Two-electron density-matrix bounds for trans-azomethane (CH₃NNCH₃), (12e, 12o)

The model geometry is C2h, with these bond lengths in Å: C1–N1, C2–N2 1.43; N1–N2 1.24; C1–H1, C1–H3, C2–H5, C2–H6 1.09; C1–H2, C2–H4 1.09. Angles: N2–N1–C1 115°, H2–C1–N1 113°, H1–C1–N1 108°. Dihedrals: H1–C1–N1–N2 122°, C2–N2–N1–C1 180°, N2–N1–C1–H2 0°. H is the Coulomb Hamiltonian of 12 electrons in the 12 natural orbitals of a ¹Ag CASSCF/cc-pVDZ solution, with 10 inner orbitals (4 ag, 1 bg, 1 au, 4 bu) kept full. This finite model is defined by its integrals in double precision, and its lower bounds say nothing about the continuum.

Orbitals (C2h labels; main atomic weights):
1 (bu): σ(C–N, C–H); C 2p 34%, H2/H4 1s 28%, N 2p 15%
2 (ag): σ(C1–H2, C2–H4); C 2p 39%, H2/H4 1s 34%
3 (bu): σ(C–N, C–H); C 2p 40%, N 2p 38%
4 (ag): σ(C–N, N–N); N 2p 51%, C 2p 27%
5 (ag): σ(N1–N2); N 2p 79%, C 2p 16%
6 (au): π(N1–N2); N 2p 97%
7 (bg): π*(N1–N2); N 2p 96%
8 (bu): σ*(N1–N2); N 2p 43%, N 2s 40%
9 (ag): σ*(C–N); N 2p 32%, C 2p 25%, C 2s 21%
10 (bu): σ*(C–N, N–N, C–H); N 2p 32%, C 2p 24%, C 2s 23%
11 (ag): σ*(C1–H2, C2–H4); H2/H4 1s 42%, C 2p 41%
12 (bu): σ*(C–N, C–H); C 2p 42%, H2/H4 1s 36%

The determinant Φ with occupations |222222000000⟩ lies at −188.0800 hartree. E is H's lowest singlet eigenvalue, in millihartree (mEh) from there, and −E will be called the correlation energy. How closely does each positivity condition bound E, and what does it forbid?

Energy bounds are rounded outwards (lower ones down, upper ones up). The gaps and percentages that follow come from the printed numbers, and are rounded down where marked ≥.

⟨H⟩ is linear in the one- and two-electron density matrices (the moments), so its minimum under conditions that every state obeys is a lower bound, here certified in interval arithmetic. The minimizing moments are called the optimum. With annihilators a, occupations n = a†a and their total N, ⟨B†B⟩ ≥ 0 for any linear combination B of monomials aa (D), a†a† (Q) or a†a (G). For aaa (T1) or a†aa (T2), the three-electron terms cancel in ⟨B†B + BB†⟩ ≥ 0. The moments are spin-invariant, and obey the sum rules ⟨X(N − 12)⟩ = ⟨XS_z⟩ = 0 for X = 1 or a†a. So the 12 electrons form 21 singlet and 45 triplet pairs, as do the 12 holes. The 1,692 distinct moments fill blocks of these sizes.
operators | Ag | Bg | Au | Bu
D, Q, spin 0 | 32 | 10 | 10 | 26
D, Q, spin 1 | 20 | 10 | 10 | 26
G, spin 0 | 52 | 20 | 20 | 52
G, spin 1 | 52 | 20 | 20 | 52
T1, spin 1/2 | 185 | 101 | 101 | 185
T1, spin 3/2 | 65 | 45 | 45 | 65
T2, spin 1/2 | 560 | 304 | 304 | 560
T2, spin 3/2 | 250 | 146 | 146 | 250

H couples Φ by V = 183 mEh to a function with occupations |222220200000⟩ that lies Δ = 790 above it, so those two alone reach about Δ/2 − √(V² + Δ²/4) = −40. Full CI (58,016 ¹Ag functions) gives a state Ψ with the leading weights |222222000000⟩ 0.912, |222220200000⟩ 0.029, |222211110000⟩ 0.0052, |222121110000⟩ 0.0035, |222211100100⟩ 0.0024, |221221101000⟩ 0.0021 and occupations 1.983, 1.982, 1.978, 1.978, 1.975, 1.922, 0.079, 0.026, 0.022, 0.021, 0.018, 0.017. Ψ proves E ≤ −168.445 and is numerically exact, so a lower bound's gap to that is its own slack. Among cheaper upper bounds, CISD (227 functions) gives −156.8, CISDT (1,647 functions) gives −157.1 and CISDTQ (7,442 functions) gives −168.08.

In the ladder, Pauli caps each spin orbital at one electron. An eigenvalue is the least value of a condition's mean square over B with coefficients of norm 1, and the last column has those below −10⁻⁵ of the next two conditions, at each optimum.
conditions | E ≥ | gap | gap over −E | seconds | eigenvalues
D | −10724 | 10555.555 | 6266% | 1.5 | Q −4.8, G −29
D+Pauli | −8124 | 7955.555 | 4723% | 1.7 | Q −1.0, G −9.0
DQ | −3744 | 3575.555 | 2123% | 1.5 | G −5.0, T1 −0.50
DG | −191.2 | 22.755 | 14% | 1.9 | Q −0.046, T1 −0.045
DQG | −185.65 | 17.205 | 10% | 2.0 | T1 −0.0061, T2 −0.010
DQG+T1 | −174.62 | 6.175 | 3.7% | 6.3 | T2 −0.0038
DQG+T2 | −169.056 | 0.611 | 0.36% | 56 | –
DQG+T1+T2 | −169.056 | 0.611 | 0.36% | 63 | –

D alone lets orbital 1 [σ(C–N, C–H)] hold 3.93 electrons, and Pauli closes 25% of the D gap.

The D+Pauli optimum violates Q, for example on orbitals 1, 3 [σ(C–N, C–H)]. For B = a†₁↑a†₃↑, B†B = (1−n₁↑)(1−n₃↑) = 1 − n₁↑ − n₃↑ + n₁↑n₃↑ has the rounded mean 0.000 in Ψ, but −0.925 in that optimum. In all, Q closes 55% of the D+Pauli gap. Imposing this inequality alone gives E ≥ −8114, or 0.2% of the gain from Q. All of Q on these 2 orbitals gives E ≥ −8037, or 2.0% of that gain.

The DQ optimum violates G, for example on orbitals 9 [σ*(C–N)] and 10 [σ*(C–N, N–N, C–H)]. Take B₁ = a†₉↑a₁₀↓ and B₂ = a†₁₀↑a₉↓.
rounded mean of | Ψ | DQ
B₁†B₁ = (1−n₉↑)n₁₀↓ = n₁₀↓ − n₉↑n₁₀↓ | 0.008 | −0.384
B₂†B₂ = n₉↓(1−n₁₀↑) = n₉↓ − n₉↓n₁₀↑ | 0.009 | −0.384
B₁†B₂ = a†₁₀↓a₉↑a†₁₀↑a₉↓ = −a†₁₀↑a†₁₀↓a₉↓a₉↑ | −0.003 | 1.494
The last column's −0.384 for B₁ is already impossible, and the cross term makes it worse. For B = B₁ − B₂, ⟨B†B⟩ = −0.384 − 0.384 − 2×1.494 = −3.756, against 0.023 in Ψ. In all, G closes 99.5% of the DQ gap. Imposing this 2×2 block alone gains next to nothing. All of G on these 2 orbitals gains next to nothing.

The DG optimum violates Q, for example on orbitals 3 [σ(C–N, C–H)], 6 [π(N1–N2)] and 7 [π*(N1–N2)]. Take B₁ = a†₇↑a†₇↓, B₂ = a†₆↑a†₆↓ and B₃ = a†₃↑a†₃↓.
rounded mean of | Ψ | DG
B₁†B₁ = (1−n₇↑)(1−n₇↓) = 1 − n₇↑ − n₇↓ + n₇↑n₇↓ | 0.953 | 0.949
B₂†B₂ = (1−n₆↑)(1−n₆↓) = 1 − n₆↑ − n₆↓ + n₆↑n₆↓ | 0.031 | 0.037
B₃†B₃ = (1−n₃↑)(1−n₃↓) = 1 − n₃↑ − n₃↓ + n₃↑n₃↓ | 0.003 | 0.002
B₁†B₂ = a₇↓a₇↑a†₆↑a†₆↓ = a†₆↑a†₆↓a₇↓a₇↑ | −0.171 | −0.184
B₁†B₃ = a₇↓a₇↑a†₃↑a†₃↓ = a†₃↑a†₃↓a₇↓a₇↑ | −0.008 | −0.038
B₂†B₃ = a₆↓a₆↑a†₃↑a†₃↓ = a†₃↑a†₃↓a₆↓a₆↑ | 0.002 | −0.009
For B = B₁ + 3B₂ + 3B₃, the last column gives ⟨B†B⟩ = 0.949 + 9×0.037 + 9×0.002 − 6×0.184 − 6×0.038 − 18×0.009 = −0.194, against 0.221 in Ψ. In all, Q closes 24% of the DG gap. Imposing this 3×3 block alone gains next to nothing. All of Q on these 3 orbitals gains next to nothing.

The DQG optimum violates T1, for example on orbitals 3 [σ(C–N, C–H)], 6 [π(N1–N2)], 7 [π*(N1–N2)] and 9 [σ*(C–N)]. Take B₁ = a₉↓a₇↑a₃↑ and B₂ = a₇↓a₇↑a₆↑ (braces are anticommutators).
rounded mean of | Ψ | DQG
{B₁†, B₁} = n₃↑n₇↑n₉↓ + (1−n₃↑)(1−n₇↑)(1−n₉↓) = 1 − n₃↑ − n₇↑ − n₉↓ + n₃↑n₇↑ + n₃↑n₉↓ + n₇↑n₉↓ | 0.0090 | 0.0084
{B₂†, B₂} = n₆↑n₇↑n₇↓ + (1−n₆↑)(1−n₇↑)(1−n₇↓) | 0.0006 | 0.0001
{B₁†, B₂} = [n₇↑ + (1−n₇↑)]a†₃↑a†₉↓a₇↓a₆↑ = a†₃↑a†₉↓a₇↓a₆↑ | −0.0004 | −0.0026
In the last column the cross term's size exceeds the Cauchy–Schwarz limit √(0.0084×0.0001) = 0.0009. For B = B₁ + 3B₂, ⟨B†B + BB†⟩ = 0.0084 + 9×0.0001 − 6×0.0026 = −0.0063, against 0.0120 in Ψ. In all, T1 closes 64% of the DQG gap. Imposing this 2×2 block alone gains next to nothing. All of T1 on these 4 orbitals gives E ≥ −185.63, or 0.2% of the gain from T1.

The DQG optimum violates T2, for example on orbitals 5 [σ(N1–N2)], 6 [π(N1–N2)], 7 [π*(N1–N2)], 8 [σ*(N1–N2)] and 11 [σ*(C1–H2, C2–H4)]. Take B₁ = a†₅↓a₈↑a₆↑, B₂ = a†₁₁↓a₁₁↑a₇↑ and B₃ = a†₈↓a₈↑a₇↑, with {B₁†, B₂} = 0.
rounded mean of | Ψ | DQG
{B₁†, B₁} = (1−n₅↓)n₆↑n₈↑ + n₅↓(1−n₆↑)(1−n₈↑) = n₅↓ − n₅↓n₆↑ − n₅↓n₈↑ + n₆↑n₈↑ | 0.0358 | 0.0398
{B₂†, B₂} = n₇↑n₁₁↑(1−n₁₁↓) + (1−n₇↑)(1−n₁₁↑)n₁₁↓ | 0.0057 | 0.0029
{B₃†, B₃} = n₇↑n₈↑(1−n₈↓) + (1−n₇↑)(1−n₈↑)n₈↓ | 0.0060 | 0.0028
{B₁†, B₃} = [n₈↑ + (1−n₈↑)]a†₆↑a†₈↓a₇↑a₅↓ = a†₆↑a†₈↓a₇↑a₅↓ | −0.0077 | −0.0102
{B₂†, B₃} = [n₇↑ + (1−n₇↑)]a†₈↓a†₁₁↑a₁₁↓a₈↑ = a†₈↓a†₁₁↑a₁₁↓a₈↑ | −0.0002 | 0.0016
For B = B₁ − 2B₂ + 4B₃, the last column gives ⟨B†B + BB†⟩ = 0.0398 + 4×0.0029 + 16×0.0028 − 8×0.0102 − 16×0.0016 = −0.0110, against 0.0962 in Ψ. In all, T2 closes 96% of the DQG gap. Imposing this 3×3 block alone gains next to nothing. All of T2 on these 5 orbitals gives E ≥ −185.63, or 0.1% of the gain from T2.

T2 closes 90% of the DQG+T1 gap. Its eigenvalue −0.0038 at that optimum belongs to B = 0.17 n₈↑a₅↑ + 0.16 n₁₁↑a₂↑ + 0.15 n₁₁↓a₂↑ + 0.14 n₁₂↑a₂↑ + 0.14 n₁₂↓a₂↑ + …

The optima's moments, here and above, are uncertified. In this selection, n with no arrow counts both spins, and S is an orbital's spin.
rounded mean of | Ψ | DQG+T1+T2 | DQG+T1 | DQG | DQ
n₁ | 1.983 | 1.983 | 1.982 | 1.980 | 1.000
n₂ | 1.982 | 1.982 | 1.982 | 1.979 | 1.000
n₃ | 1.978 | 1.977 | 1.975 | 1.975 | 1.000
n₄ | 1.978 | 1.977 | 1.975 | 1.973 | 1.000
n₅ | 1.975 | 1.974 | 1.971 | 1.972 | 1.000
n₆ | 1.922 | 1.921 | 1.919 | 1.911 | 1.000
n₇ | 0.079 | 0.079 | 0.085 | 0.091 | 1.000
n₈ | 0.026 | 0.027 | 0.028 | 0.028 | 1.000
n₉ | 0.022 | 0.023 | 0.023 | 0.024 | 1.000
n₁₀ | 0.021 | 0.022 | 0.023 | 0.025 | 1.000
n₁₁ | 0.018 | 0.018 | 0.018 | 0.021 | 1.000
n₁₂ | 0.017 | 0.017 | 0.018 | 0.021 | 1.000
a†₇↑a†₇↓a₆↓a₆↑ | −0.171 | −0.171 | −0.174 | −0.180 | −0.005
a†₈↑a†₈↓a₅↓a₅↑ | −0.035 | −0.036 | −0.036 | −0.040 | 0.080
a†₁₁↑a†₁₁↓a₂↓a₂↑ | −0.027 | −0.027 | −0.024 | −0.026 | 0.143
S₆·S₇ | −0.009 | −0.009 | −0.009 | −0.008 | 0.000
S₅·S₈ | −0.004 | −0.004 | −0.005 | −0.006 | 0.051

So −169.056 ≤ E ≤ −168.445. CISD provably holds at least 156.8/185.65 ≥ 84.4% of the correlation energy by DQG, and 156.8/169.056 ≥ 92.7% by DQG+T1+T2.